Local-energy lower bounds in the ³Pᵉ sector of charges −1, −1, +2 with masses 1, 1, 8

Particles 1, 2 and 3 have charges −1, −1, +2 and masses 1, 1, 8, and move in continuous space. The first two are identical, with spin ½. With ħ = 1,
H = p₁²/2 + p₂²/2 + p₃²/16 − 2/r₁ − 2/r₂ + 1/r₁₂,
where r₁ and r₂ are measured from particle 3 and p₃ = −p₁ − p₂.
The ³Pᵉ sector has L = 1, even parity and antisymmetry in the positions of 1 and 2. It has no s orbitals, so its continuum starts at E∞ = −4/9, the 2p energy of the pair (1, 3), whose reduced mass is 8/9. Bound the bottom E₁ of its spectrum from below without knowing any higher level, with gaps relative to the binding energy B = E∞ − E₁.

Bounds and the final range are rounded outwards (lower ends down, upper ends up). Gaps come from the printed numbers.

Barta's inequality. Every function of the sector with L_z = 1 is A times a function of r₁, r₂, r₁₂, with wⱼ = xⱼ + iyⱼ and A = w₁z₂ − z₁w₂. Take φ = N exp(−S) with N = A, which needn't be normalizable. Writing ψ = φf gives ⟨H⟩ = ∫ |φ|² Σᵢ|∇ᵢf|²/(2mᵢ) + ⟨Hφ/φ⟩, so E₁ is at least the infimum of the local energy Hφ/φ = V + Σᵢ(ΔᵢS − |∇ᵢS|² + 2∇ᵢS·∇ᵢN/N)/(2mᵢ), as the kinetic energy annihilates N. The poles of the potential V cancel if S's slope in each distance is exactly that pair's reduced mass times its attraction, divided by 1 plus the order of N's zero where that pair meets, here (8/9) × 2/2 and −0.5 × 1/2. That gives S₀ = (8/9)r₁ + (8/9)r₂ − 0.25r₁₂ and, with θᵢ the angle at particle i,
Hφ/φ = −137/144 + (2/9) cos θ₁ + (2/9) cos θ₂ − (8/81) cos θ₃.
This is least on a straight line, since a stationary triangle would need all three cosines' coefficients to share a strict sign. With particle 1, 2 or 3 in the middle it is −1361/1296, −1361/1296 or −529/1296, so E₁ ≥ −1361/1296. Dropping the repulsion and p₃² gives −1, which is better. From above, 154 Hylleraas terms give E₁ ≤ −0.628388, which sets the scale B ≈ 0.1839.

Cubic corrections. Take S = S₀ + P/(ℓ² + r₁² + r₂²) with ℓ = 5, where the cubic P leaves those slopes unchanged wherever two particles meet. Hφ/φ is concave in P, so the best P solves a convex problem. Its terms were dropped one at a time, always the one least missed on a sample of triangles. The table admits them in the reverse order, and gives the best bound so far:
term added | E₁ ≥ | gap/B
r₁₂² | −1361/1296 | 2.3
(r₁ + r₂)(r₁r₂ − r₁₂²) | −0.917 | 1.6
(r₁³ + r₂³) | −0.785 | 0.85
r₁₂³ | −0.785 | 0.85
[r₁r₂(r₁ + r₂ − r₁₂) + r₁₂(r₁² + r₂²)/2] | −0.7207 | 0.50
(r₁² + r₂²) | −0.7029 | 0.41
With all the terms, ℓ = 2 gives −0.7161, ℓ = 10 gives −0.7249 and ℓ = 30 gives −0.852.

Certificates. Clearing denominators turns Hφ/φ − E into a polynomial of degree 11, and its Bernstein coefficients are checked to be nonnegative on boxes of size and shape that cover all triangles, however large. With P's coefficients rounded, which can cost a little,
P = 0.85r₁₂² − 0.12(r₁ + r₂)(r₁r₂ − r₁₂²) proves E₁ ≥ −0.922;
P = 0.9r₁₂² − 0.19(r₁³ + r₂³) − 0.065(r₁ + r₂)(r₁r₂ − r₁₂²) proves E₁ ≥ −0.788;
P = 0.755(r₁² + r₂²) + 0.582r₁₂² − 0.386(r₁³ + r₂³) − 0.137r₁₂³ − 0.229(r₁ + r₂)(r₁r₂ − r₁₂²) + 0.261[r₁r₂(r₁ + r₂ − r₁₂) + r₁₂(r₁² + r₂²)/2] proves E₁ ≥ −0.7044. On a few triangles, the local energy of S₀ compares as follows with that for the last P, whose three parts use the unrounded slopes:
r₁, r₂, r₁₂ | Hφ/φ for S₀ | S's three slopes | V | terms linear in S | quadratic term | Hφ/φ
2, 4, 2 | −1.050 | 0.880, 0.683, −0.101 | −1.00000 | 1.16174 | −0.80249 | −0.64075
2, 4, 4 | −0.726 | 0.884, 0.700, −0.0368 | −1.2500 | 1.2992 | −0.7057 | −0.6565
2, 10, 8 | −1.050 | 0.918, 0.474, 0.0239 | −1.075 | 1.147 | −0.644 | −0.572
4, 6, 8 | −0.579 | 0.821, 0.622, 0.0119 | −0.708 | 0.632 | −0.594 | −0.670
6, 8, 10 | −0.640 | 0.762, 0.587, 0.0315 | −0.4833 | 0.4086 | −0.5504 | −0.6251
12, 16, 20 | −0.640 | 0.758, 0.558, 0.0263 | −0.242 | 0.196 | −0.523 | −0.569

What holds the cubic bound down at ℓ = 5. The dual optimum (uncertified) is a distribution over the triangles where Hφ/φ is least, here with r₁ ≤ r₂. Each row merges nearby triangles and shows the heaviest:
weight | r₁, r₂, r₁₂
65% | 3.70, 3.70, 6.11
21% | 1.23, 2.09, 0.86 (flat)
14% | infinitely large, as ≈ 0 : 1.00 : 1.00 (flat)
< 1% | all others

Higher degrees. Take S = S₀ + P/(ℓ² + r₁² + r₂²)ⁿ, with P of degree 2n + 1 and ℓ from a coarse scan:
n | coefficients | ℓ | E₁ ≥ | gap/B | seconds
1 | 6 | 5 | −0.7029 | 0.41 | 0.4
2 | 23 | 5 | −0.6387 | 0.056 | 2
3 | 55 | 3 | −0.63017 | 0.0097 | 9
4 | 106 | 3 | −0.62868 | 0.0016 | 60
So −0.62868 ≤ E₁ ≤ −0.628388. The binding energy lies between 0.183943 and 0.184236.